3-state Potts model on the 1/5-depleted square lattice, with J₁, J₁′, J₂′ and J₃

The infinite 1/5-depleted square lattice consists of the integer points (x, y) with x + 2y not divisible by 5, with metric R² = x² + y². Each site has one of 3 colours s, and H = Σ J δ(sᵢ, sⱼ), counting each pair once, with couplings labelled by symmetry class.

class | R² | example | pairs per site
1 | 1 | (1,0) to (2,0) | 1
1′ | 1 | (0,1) to (1,1) | 1/2
2′ | 2 | (1,0) to (2,1), ends share 2 class-1 neighbours | 1/2
3 | 4 | (1,0) to (3,0), a site at its midpoint | 1

Bound the ground-state energy per site, E₀, for (J₁, J₁′, J₂′, J₃) = (−4, −4, 2, 1) and (20, −12, 18, −7).

With spatial averages P = ⟨δ(sᵢ, sⱼ)⟩, the energy per site is E = J₁P₁ + (1/2)J₁′P₁′ + (1/2)J₂′P₂′ + J₃P₃. An inequality that holds in every state of a small cluster can be averaged over all the cluster's symmetry images. That makes it a linear constraint on these moments in any configuration, periodic or not. Below, a, b, c, … are the values on a cluster's sites, in order, and brackets give the classes of their pairs. Each step adds a constraint that the last optimum violates, and minimizes E again. The steps were picked from a wider search, with the final certificate known.

For (−4, −4, 2, 1), E = −4P₁ − 2P₁′ + P₂′ + P₃. Term by term, E ≥ −6 at the moments (P₁, P₁′, P₂′, P₃) = (1, 1, 0, 0).
On the right triangle a (1,0), b (2,0), c (1,1) [ab, ac in class 1; bc in 2′], weights −1, 1, 1 give ⟨Σ N²⟩ = 3 − 4P₁ + 2P₂′ ≥ 1, or L₁ = 1 − 2P₁ + P₂′ ≥ 0. Here N is the total weight of the sites of one colour, and 3 integers with a given sum have the least Σ N² when as equal as possible. It was −1 at the last optimum; now linear programming gives E ≥ −5 at (1, 1, 1, 0).
On the straight row a (1,0), b (2,0), c (3,0) [ab in 1; bc in 1′; ac in 3], weights 1, −1, 1 give ⟨Σ N²⟩ = 3 − 2P₁ − 2P₁′ + 2P₃ ≥ 1, or L₂ = 1 − P₁ − P₁′ + P₃ ≥ 0. It was −1; now E ≥ −4 at (1, 1, 1, 1).
The certificate is E + 4 = L₁ + L₂ + (1 − P₁) + (1 − P₁′), in which no term is negative. From above, a search of periodic cells suggests colour 1 everywhere. Per cell 4 of 4, 2 of 2, 2 of 2 and 4 of 4 pairs are alike, which matches the optimum, so E₀ = −4.
Relative to the ordering energy (a uniformly random configuration’s energy minus this one’s), −4/3 + 4 = 8/3, the gap went 75%, 38%, 0, and dropping one constraint reopens it to 38% (L₁) or 38% (L₂). For general couplings the multipliers are J₂′/2 on L₁, J₃ on L₂, −J₁ − J₂′ − J₃ on (1 − P₁) and (−J₁′ − 2J₃)/2 on (1 − P₁′). Varying J₂′ alone, the proof holds for 0 ≤ J₂′ ≤ 3.

For (20, −12, 18, −7), E = 20P₁ − 6P₁′ + 9P₂′ − 7P₃. With L₁ and L₂, E ≥ −13 at (0, 1, 0, 1).
On the sites of L₂, weights 1, 1, −1 give ⟨Σ N²⟩ = 3 + 2P₁ − 2P₁′ − 2P₃ ≥ 1, or L₃ = 1 + P₁ − P₁′ − P₃ ≥ 0. It was −1; now E ≥ −7 at (0, 0, 0, 1).
On the square a (1,0), b (2,0), c (1,1), d (2,1) [ab, ac, bd, cd in 1; ad, bc in 2′], unit weights give ⟨Σ N²⟩ = 4 + 8P₁ + 4P₂′ ≥ 4+1+1, or L₄ = −1 + 4P₁ + 2P₂′ ≥ 0. It was −1; now E ≥ −7/2 at (1/4, 1/4, 0, 1).
The certificate is E + 7/2 = 6L₃ + (7/2)L₄ + 2P₂′ + (1 − P₃). Take colour 1 at (0,−1), (0,1), (2,1), (0,3); colour 2 at (2,0), (0,2), (2,2), (0,4); otherwise colour 3, with periods (4,−2), (2,4) (16-site cell). Per cell 4 of 16, 2 of 8, 0 of 8 and 16 of 16 pairs are alike, which matches the optimum, so E₀ = −7/2.
Relative to the ordering energy, 16/3 + 7/2 = 53/6, the gap went 108%, 40%, 0, and dropping one constraint reopens it to 57% (L₃) or 40% (L₄). For general couplings the multipliers are −J₁′/2 on L₃, (2J₁ + J₁′)/8 on L₄, (2J₂′ − 2J₁ − J₁′)/4 on P₂′ and (J₁′ − 2J₃)/2 on (1 − P₃). Varying J₃ alone, the proof holds for J₃ ≤ −6.

The searches whose results were kept took 0.2 s.